Sobolev's inequality for an ellipsoidal well

A particle in three dimensions has H = −∇² − λv (ħ²/2m = 1), with v = s e^(−s) and s² = 2x² + xy + 2y² + yz + 9z². Enclose the coupling λ* above which it binds.

Bounds are rounded outwards (lower ones down, upper ones up). Their gap and ratio come from the rounded numbers as printed.

Sobolev's inequality ∫|∇ψ|² ≥ 3(π/2)^(4/3)‖ψ‖₆² and Hölder's exclude binding while λ(∫v^(3/2))^(2/3) ≤ 3(π/2)^(4/3). The form s² has the matrix [[2, 1/2, 0], [1/2, 2, 1/2], [0, 1/2, 9]], with determinant 133/4 and trace 13. As ∫s²v^(3/2) ds = 35√6·√π/81, ∫v^(3/2) = 4π·(35√6·√π/81)/√(133/4) = 40√798·π^(3/2)/1539, and λ* ≥ 3(41553π/358400)^(1/3) > 2.14.

For a trial function f(s), cut off far out, |∇s|² averages to a third of the trace. Here f = (1 − e^(−s/2))/s has ∫s²f′² ds = 1/4 and ∫s²vf² ds = 13/36, so λ* ≤ (13/3)·(1/4)/(13/36) = 3.

So 2.14 ≤ λ* ≤ 3.00, a gap of 29% of the upper bound. The bounds' ratio is 1.40, of which a factor 1.35 is the arithmetic over the geometric mean of the matrix's eigenvalues.